Li²⁺ in a spherical cavity with a screening cloud and a Neumann wall: Temple and Lehmann bounds

In atomic units, H = −½∇² − 3/r + 3 − r² acts in the 3D continuum region r < 1, with ∂ψ/∂r = 0 at r = 1. The terms after the first two are the potential of a uniform cloud of charge −2 that fills the ball. Enclose E, the lowest level with ℓ = 1. Levels are counted within that sector.

Bounds, including intermediate ones, are rounded outwards (lower ones down, upper ones up). Gaps and percentages come from the printed numbers.

If E < ρ ≤ E₂, the second level, then (H − E)(H − ρ) ≥ 0. That gives Temple's E ≥ ⟨H⟩ − variance/(ρ − ⟨H⟩) whenever ⟨H⟩ < ρ. A polynomial with one node whose local energy Hψ/ψ is proved to exceed 13.7 shows that E₂ does too. Rounding down, take ρ = 13.

Put r = x and write the radial function as r f(x). On 0 < x < 1,
  Hf = [−x f″ − 4f′ − (6 − 6x + 2x³)f]/(2x).
The measure is x⁴ dx, and f needs f′(1) = −f(1). The first three basis functions are
  f₁ = 2 − x,  Hf₁ = −4/x + 9 − 3x − 2x² + x³
  f₂ = 3x − 2x²,  Hf₂ = −6/x + 1 + 15x − 6x² − 3x³ + 2x⁴
  f₃ = 4x² − 3x³,  Hf₃ = −20 + 15x + 21x² − 9x³ − 4x⁴ + 3x⁵
i, j | ⟨fᵢ, fⱼ⟩ | ⟨fᵢ, Hfⱼ⟩ | ⟨Hfᵢ, Hfⱼ⟩
1, 1 | 29/105 | 46/315 | 433/1980
1, 2 | 1/4 | 97/630 | 2351/4620
2, 2 | 29/126 | 491/2310 | 272059/180180
1, 3 | 19/84 | 853/5544 | 38053/60060
2, 3 | 19/90 | 2279/9240 | 98083/45045
3, 3 | 97/495 | 853/2730 | 649729/180180

Alone, f₁ has ⟨H⟩ = 46/87 ≈ 0.5287 and variance 0.5122. Subtracting 0.5122/12.47 ≈ 0.0411 gives E ≥ 0.4876.
The 2×2 secular equation 18645ε² − 267748ε + 128068 = 0 has roots 0.49541 and 13.865 (rounded up), so E ≤ 0.49541. Lehmann's vector, which maximizes the Temple bound, is near
  f = 4f₁ − f₂ = 8 − 7x + 2x²,
  Hf = −10/x + 35 − 27x − 2x² + 7x³ − 2x⁴,
with ⟨H⟩ = 9129/18359 ≈ 0.497249 and variance 0.10678. Subtracting 0.10678/12.503 ≈ 0.008540 gives E ≥ 0.48870.
The 3×3 secular equation ε³ − 52.7208ε² + 555.300ε − 261.192 ≈ 0 has roots 0.49325, 13.770 and 38.459 (rounded up), so E ≤ 0.49325. Lehmann's vector is near
  f = 12f₁ − 7f₂ + 2f₃ = 24 − 33x + 22x² − 6x³,
  Hf = −6/x + 61 − 111x + 60x² + 15x³ − 22x⁴ + 6x⁵,
with ⟨H⟩ ≈ 0.49435 and variance 0.01639. Subtracting 0.01639/12.51 ≈ 0.00131 gives E ≥ 0.49304.

More polynomials close the gap, which is given relative to Δ = E₂ − E ≈ 13.2:
functions | Ritz upper | Temple with Ritz's vector | Lehmann lower | gap/Δ | seconds
1 | 0.529 | 0.487 | 0.487 | 0.0032 | 0.002
2 | 0.4955 | 0.4881 | 0.4888 | 5.1e-4 | 0.003
3 | 0.49325 | 0.49298 | 0.49305 | 1.5e-5 | 0.003
4 | 0.4932069 | 0.4932015 | 0.4932020 | 3.7e-7 | 0.005
6 | 0.493206375721 | 0.493206375705 | 0.493206375708 | 9.8e-13 | 0.007

At ρ = 13, raising the lower bound from 0.49305 to 0.493206375708 closes 78% of the 3-function gap.

The sector's lowest level of H + g/r is concave in g, with slope ⟨1/r⟩. Local-energy bounds put it above 0.63023 at g = 0.1, above 0.35585 at g = −0.1 and below 0.49321 at g = 0. The two chords give 1.3702 ≤ ⟨1/r⟩ ≤ 1.3736.